A Delsarte–Yudin test of the axes through a Reed–Solomon code of length 6 and dimension 2 over GF(5) as a ground state of exp(−r²) on ℝP²³

N = 25 undirected axes in ℝ²⁴ act as classical particles. Two at an angle θ have the distance r = sin θ. The energy E sums exp(−r²) over all 300 pairs, and E₀ is its minimum. The candidate is the axes through the values of all polynomials of degree below 2 over GF(5) at 5 fixed points, followed by the coefficient of degree 1, with each symbol replaced by a vertex of a regular simplex in ℝ⁴ centred at 0 and the whole vector normalized.

Bounds are rounded outwards (lower ones down, upper ones up).

Words that differ in w places have the inner product 1 − (5/24)w. Any 2 symbols determine a word, so inclusion–exclusion counts its partners as 24 at w = 5. For axes these inner products are squared.

With t = cos²θ, a pair has f(t) = exp(t − 1). The zonal polynomials of ℝP²³ are P₁ = (24t − 1)/23, P₂ = (728t² − 156t + 3)/575, P₃ = (1792t³ − 840t² + 84t − 1)/1035, … Decimals are calculated from unrounded values, and then rounded.
t | partners n | f | P₁ | P₂ | P₃
1/576 | 24 | 0.368518675 | −1/24 | 197/41472 | −5561/6718464
So E/N = ½ Σ n f = 4.4222241. The candidate's structure factors S_k = 1 + Σ n P_k are S₁ = 0, S₂ = 1925/1728, S₃ = 274375/279936, so it's a 1-design. Any configuration's S_k are sums of squares, and for h = Σ c_k P_k,
2E/N = 25c₀ − h(1) + Σ n (f − h) + Σ_(k≥1) c_k S_k.
A bound needs h ≤ f and c₁, c₂, … ≥ 0.

Equality needs h to touch f at the candidate's value of t, tangentially. That takes degree 1, which the design's strength covers. At t = 1/576, f = 0.368518675 and f′ = 0.368518675, so the tangent is h = 0.383233831 + 0.353163731 P₁. The slack f − h = (t − 1/576)² f⁽²⁾(ξ)/2 is nonnegative, like every derivative of f.

Hence E₀/N ≥ (25c₀ − h(1))/2 ≈ (25 × 0.383233831 − 0.736397562)/2. Both slack sums vanish exactly on the candidate, so it is a ground state, and 4.422224 ≤ E₀/N ≤ 4.422225. Newton's products have no negative coefficient on P₁, P₂, …, so the proof works for every f with nonnegative derivatives: the candidate is universally optimal in Cohn and Kumar's sense.